Magnetization curves of an Ising model on the hcp lattice, with J₁, J₁′, J₄ and J₄′

The infinite hcp lattice consists of the integer points (x, y, z) with x − y ≡ 0 mod 3 for even z and x − y ≡ 1 mod 3 for odd z, with metric R² = x² + xy + y² + 2z². Each site has a spin σ = ±1, and H = Σ J σᵢσⱼ, counting each pair once, with couplings labelled by symmetry class.

class | R² | example | pairs per site
1 | 3 | (0,0,0) to (1,1,0), Δz = 0 | 3
1′ | 3 | (0,0,0) to (1,0,1), Δz = ±1 | 3
4 | 9 | (0,0,0) to (2,1,1), Δz = ±1 | 6
4′ | 9 | (0,0,0) to (3,0,0), Δz = 0 | 3

Bound the least energy per site E₀ at each magnetization M from 0 to 1, for (J₁, J₁′, J₄, J₄′) = (4, −3, −1, −1), (6, 5, 1, −2) and (10, −7, 3, 3).

With spatial averages M = ⟨σ⟩ and C = ⟨σᵢσⱼ⟩, the energy per site is E = 3J₁C₁ + 3J₁′C₁′ + 6J₄C₄ + 3J₄′C₄′. An inequality that holds in every state of a small cluster can be averaged over all the cluster's symmetry images. That makes it a linear constraint on these moments in any configuration, periodic or not. Below, a, b, c, … are the values on a cluster's sites, in order, and brackets give the classes of their pairs. Coexisting domains of two structures attain the chord between their points (M, E). Kanamori's method proves a chord to be E₀ by writing E minus the chord as a sum of nonnegative terms.

For (4, −3, −1, −1), E = 12C₁ − 9C₁′ − 6C₄ − 3C₄′. A search of periodic cells suggests these structures, with moments (M, C₁, C₁′, C₄, C₄′):
I: σ = +1 only where 4x + 3z ≡ 0, 1, 6, 11 mod 12 (12-site cell); (−1/3, −1/3, 1/9, 1/9, 1); E = −26/3
II: σ = −1 only where x + y ≡ 0 mod 3 (6-site cell); (1/3, −1/3, 1/9, 1/9, 1); E = −26/3
III: σ = +1 everywhere; (1, 1, 1, 1, 1); E = −6

On the equilateral triangle a (0,0,0), b (1,1,0), c (−1,2,0) [all pairs in class 1], ⟨(a+b+c)²⟩ = 3 + 6C₁ ≥ 1, as the sum is odd, so L₁ = 1 + 3C₁ ≥ 0.
On the 6-site cluster a (0,0,0), b (1,1,0), c (0,3,0), d (1,0,1), e (−1,1,1), f (0,2,1) [ab, bc, de, df, ef in class 1; ad, ae, bd, bf, cf in 1′; af, be in a further class 2, with R² = 6; cd, ce in 4; ac in 4′], ⟨(a−b−2c+d+e+f)²⟩ = 9 + 8C₁ − 4C₁′ − 8C₄ − 4C₄′ ≥ 1, so L₂ = 2 + 2C₁ − C₁′ − 2C₄ − C₄′ ≥ 0.
On a (0,0,0), b (1,1,0), c (−1,2,0), d (0,3,0), e (1,0,1), f (−1,1,1), g (0,2,1) [ab, ac, bc, bd, cd, ef, eg, fg in 1; ae, af, be, bg, cf, cg, dg in 1′; ag, bf, ce in 2; de, df in 4; ad in 4′], ⟨(a−b−c−2d+e+f+2g)²⟩ = 13 + 16C₁ − 16C₁′ − 8C₄ − 4C₄′ ≥ 1, so L₃ = 3 + 4C₁ − 4C₁′ − 2C₄ − C₄′ ≥ 0.
Chord I–II is exact, as E + 26/3 = (2/3)L₁ + L₂ + 2L₃ ≥ 0.
On (0,0,0), (1,1,0) [in class 1], L₄ = ⟨(1−a)(1−b)⟩ = 1 − 2M + C₁ ≥ 0.
Chord II–III is exact, as E − (4M − 10) = L₂ + 2L₃ + 2L₄ ≥ 0.

So in a field, with energy E − hM, M = 1/3 for 0 < h < 4 and M = 1 for h > 4. A linear program at fixed M also bounds E₀, starting from the range that the one-site moment leaves each term alone (Fréchet's inequalities). The table gives its bound at the M of II as larger clusters are admitted, and the gap there, relative to the 8 by which II beats a random arrangement with the same M, which has E = −2/3.

M | 1/3 | gap
each term alone (Fréchet) | −22 | 167%
plus L on ≤ 3 sites | −22 | 167%
plus L on ≤ 6 sites | −14 | 67%
plus L on ≤ 7 sites | −26/3 | 0

For (6, 5, 1, −2), E = 18C₁ + 15C₁′ + 6C₄ − 6C₄′. The candidates are:
IV: σ = −1 only where 2x + 3z ≡ 0, 1, 5 mod 6 (6-site cell); (0, −1/3, −1/9, −1/9, 1); E = −43/3
II: M = 1/3, E = −29/3
V: σ = −1 only where 2x + 3z ≡ 0 mod 6 (6-site cell); (2/3, 1/3, 1/3, 1/3, 1); E = 7
III: M = 1, E = 33

On (0,0,0), (0,3,0), (1,0,1) [ac in 1′; bc in 4; ab in 4′], (b+c−a)² ≥ 1 gives L₅ = 1 − C₁′ + C₄ − C₄′ ≥ 0.
On a (0,0,0), b (1,1,0), c (−1,2,0), d (0,3,0), e (1,0,1), f (−1,1,1), g (0,2,1), add these lines, whose means follow the arrows:
  −(b + c + d + e + f + g) → −6M
  bc + bd + cd + ef + eg + fg → 6C₁
  3dg + be + bg + cf + cg → 7C₁′
  de + df → 2C₄
  −2ad → −2C₄′
  bf + ce − 2ag → 0, in class 2
Over 2⁷ states the least sum is −5, so L₆ = 5 − 6M + 6C₁ + 7C₁′ + 2C₄ − 2C₄′ ≥ 0.
Chord IV–II is exact, as E − (14M − 43/3) = (4/3)L₁ + (4/3)L₅ + (7/3)L₆ ≥ 0.
On the sites of L₆, add:
  −3(b + c + d + e + f + g) → −18M
  bc + bd + cd + ef + eg + fg → 6C₁
  3dg + be + bg + cf + cg → 7C₁′
  de + df → 2C₄
  −2ad → −2C₄′
  bf + ce − 2ag → 0, in class 2
Over 2⁷ states the least sum is −9, so L₇ = 9 − 18M + 6C₁ + 7C₁′ + 2C₄ − 2C₄′ ≥ 0.
Chord II–V is exact, as E − (50M − 79/3) = 4L₄ + (4/3)L₅ + (7/3)L₇ ≥ 0.
On (0,0,0), (1,0,1) [in class 1′], L₈ = ⟨(1−a)(1−b)⟩ = 1 − 2M + C₁′ ≥ 0.
Chord V–III is exact, as E − (78M − 45) = 18L₄ + 6L₅ + 21L₈ ≥ 0.
So M = 0 for 0 < h < 14, M = 1/3 for 14 < h < 50, M = 2/3 for 50 < h < 78 and M = 1 for h > 78. At M = 0 the linear program's bound, with Fréchet's inequalities always kept, drops from −43/3 to −17 without L₁, −111/7 without L₅ and −71/3 without L₆. No other single L matters there.

For (10, −7, 3, 3), E = 30C₁ − 21C₁′ + 18C₄ + 9C₄′. The candidates are:
VI: σ = +1 only where 2x − 4y + 7z ≡ 0, 1, 2, 3, 6, 11 mod 14 (14-site cell); (−1/7, −1/7, 3/7, −3/7, −1/7); E = −156/7
VII: σ = −1 only where 2x − 4y + 7z ≡ 0, 1, 2, 3, 6, 11 mod 14 (14-site cell); (1/7, −1/7, 3/7, −3/7, −1/7); E = −156/7
VIII: σ = −1 only at (2,−1,0), (0,0,0), (4,1,0), (0,−1,1), (1,0,1), (5,1,1), with periods (0,0,2), (3,3,0), (−3,6,0) (18-site cell); (1/3, 1/9, 5/9, −1/3, −1/3); E = −52/3
IX: σ = −1 only at (2,−1,0), (0,0,0), (4,1,0), (5,2,0), (−2,4,0), (0,−1,1), (1,0,1), (5,1,1), (3,2,1), (−1,4,1), with periods (0,0,2), (8,−7,0), (1,7,0) (42-site cell); (11/21, 11/63, 31/63, 1/21, 1/21); E = −80/21
X: σ = −1 only at (2,−1,0), (0,0,0), (4,1,0), (−2,4,0), (1,7,0), (0,−1,1), (1,0,1), (3,2,1), (−1,4,1), (1,6,1), with periods (0,0,2), (5,5,0), (−5,10,0) (50-site cell); (3/5, 19/75, 13/25, 1/5, 1/5); E = 52/25
XI: σ = −1 only where 4x − y ≡ 0, 1 mod 18 (12-site cell); (2/3, 1/3, 5/9, 1/3, 1/3); E = 22/3
III: M = 1, E = 36

On (0,0,0), (1,1,0), (1,0,1) [ab in 1; ac, bc in 1′], (a+b−c)² ≥ 1 gives L₉ = 1 + C₁ − 2C₁′ ≥ 0.
On (0,0,0), (−1,2,0), (2,1,1) [ab in 1; ac, bc in 4], (a+b+c)² ≥ 1 gives L₁₀ = 1 + C₁ + 2C₄ ≥ 0.
On a (2,−1,0), b (0,0,0), c (3,0,0), d (1,0,1), e (0,2,1) [ab, ac, de in 1; ad, bd in 1′; be, cd in 2; ae, ce in 4; bc in 4′], ⟨(a+b+c−d+e)²⟩ = 5 + 2C₁ − 4C₁′ + 4C₄ + 2C₄′ ≥ 1, so L₁₁ = 2 + C₁ − 2C₁′ + 2C₄ + C₄′ ≥ 0.
On a (2,−1,0), b (0,0,0), c (3,0,0), d (1,1,0), e (−1,2,0), f (2,2,0), g (0,3,0), k (1,0,1), l (0,2,1), add:
  5(ab + eg) + 4(bd + de) + 3(ac + fg) + 2(ad + be + cd + cf + df + dg) − 2kl → 34C₁
  −2(dk + dl) − 4(ak + bk + el + gl) → −20C₁′
  3(al + gk) + cl + fk → 8C₄
  3(bc + ef) + af + cg → 8C₄′
  bl + ek − (ck + fl) → 0, in class 2
  bf + ce − 2ag → 0, in a further class 6, with R² = 12
Over 2⁹ states the least sum is −18, so L₁₂ = 9 + 17C₁ − 10C₁′ + 4C₄ + 4C₄′ ≥ 0.
Chord VI–VII is exact, as E + 156/7 = (3/28)L₉ + (39/14)L₁₀ + (24/7)L₁₁ + (39/28)L₁₂ ≥ 0.
On a (2,−1,0), b (0,0,0), c (3,0,0), d (1,1,0), e (1,0,1), f (0,2,1) [ab, ac, ad, bd, cd, ef in 1; ae, be, de, df in 1′; bf, ce in 2; af, cf in 4; bc in 4′], ⟨(a+b+c+d−e+f−1)²⟩ = 7 − 8M + 8C₁ − 4C₁′ + 4C₄ + 2C₄′ ≥ 1, so L₁₃ = 3 − 4M + 4C₁ − 2C₁′ + 2C₄ + C₄′ ≥ 0.
Chord VII–VIII is exact, as E − (26M − 26) = (3/2)L₉ + (5/2)L₁₁ + (13/2)L₁₃ ≥ 0.
On (0,0,0), (3,0,0) [in class 4′], L₁₄ = ⟨(1−a)(1−b)⟩ = 1 − 2M + C₄′ ≥ 0.
On (0,0,0), (2,1,1) [in class 4], L₁₅ = ⟨(1−a)(1−b)⟩ = 1 − 2M + C₄ ≥ 0.
On the regular tetrahedron a (2,−1,0), b (0,0,0), c (1,1,0), d (1,0,1) [ab, ac, bc in 1; ad, bd, cd in 1′], ⟨(a+b+c−d−1)²⟩ = 5 − 4M + 6C₁ − 6C₁′ ≥ 1, so L₁₆ = 2 − 2M + 3C₁ − 3C₁′ ≥ 0.
On a (2,−1,0), b (0,0,0), c (3,0,0), d (1,1,0), e (2,2,0), f (1,0,1), g (2,1,1), k (0,2,1), add:
  −4(d + k) − 6(b + e) − 7(a + c) → −34M
  3(ab + ac + ce) + 2(ad + bd + cd + de + fg) + fk + gk → 21C₁
  −(af + cg) − 2(bf + df + dg + eg) → −10C₁′
  2(ak + ck) + bg + ef → 6C₄
  3(ae + bc) → 6C₄′
  bk + ek − (ag + cf) → 0, in class 2
Over 2⁸ states the least sum is −19, so L₁₇ = 19 − 34M + 21C₁ − 10C₁′ + 6C₄ + 6C₄′ ≥ 0.
On a (2,−1,0), b (0,0,0), c (3,0,0), d (1,1,0), e (−1,2,0), f (2,2,0), g (0,3,0), k (1,0,1), l (2,1,1), m (0,2,1), add:
  −(k + l + m) − 5(a + b + c + e + f + g) − 7d → −40M
  2(ab + ad + bd + cd + cf + de + df + dg + eg) + ac + be + fg + kl + km + lm → 24C₁
  −(ak + bk + cl + dk + dl + dm + em + fl + gm) → −9C₁′
  am + bl + cm + el + fk + gk → 6C₄
  ae + af + bc + bg + cg + ef → 6C₄′
Over 2¹⁰ states the least sum is −21, so L₁₈ = 21 − 40M + 24C₁ − 9C₁′ + 6C₄ + 6C₄′ ≥ 0.
Chord VIII–IX is not proved: E − (71M − 207/5) = (21/5)L₁₄ + (66/5)L₁₅ + (87/20)L₁₆ + (3/4)L₁₇ + (1/20)L₁₈ ≥ 0 falls 2/5 short, at moments (7/15, 1/9, 7/15, −1/15, −1/15) for which no structure was found.
On a cluster of 9 sites, optimized weights (not listed), checked on all 2⁹ states, give L₁₉ = 36 − 70M + 33C₁ − 11C₁′ + 10C₄ + 10C₄′ ≥ 0.
Chord IX–X is not proved: E − ((773/10)M − 713/16) = (9/320)L₄ + (315/64)L₁₄ + (891/64)L₁₅ + (3523/640)L₁₆ + (261/640)L₁₉ ≥ 0 falls 21/80 short.
Chord X–XI is not proved: E − ((394/5)M − 91/2) = (63/40)L₄ + (45/8)L₁₄ + (117/8)L₁₅ + (461/80)L₁₆ + (27/80)L₁₉ ≥ 0 falls 3/10 short, at moments (5/8, 1/4, 1/2, 1/4, 1/4) for which no structure was found.
Chord XI–III is exact, as E − (86M − 50) = 9L₄ + 9L₁₄ + 18L₁₅ + 7L₁₆ ≥ 0.
So M = 1/7 for 0 < h < 26 and M = 1 for h > 86. This leaves out the structures next to an unproved chord. At M = 1/7 the linear program's bound drops from −156/7 to −171/7 without L₁₁. No other single L matters there.

The searches whose results were kept took 3 s.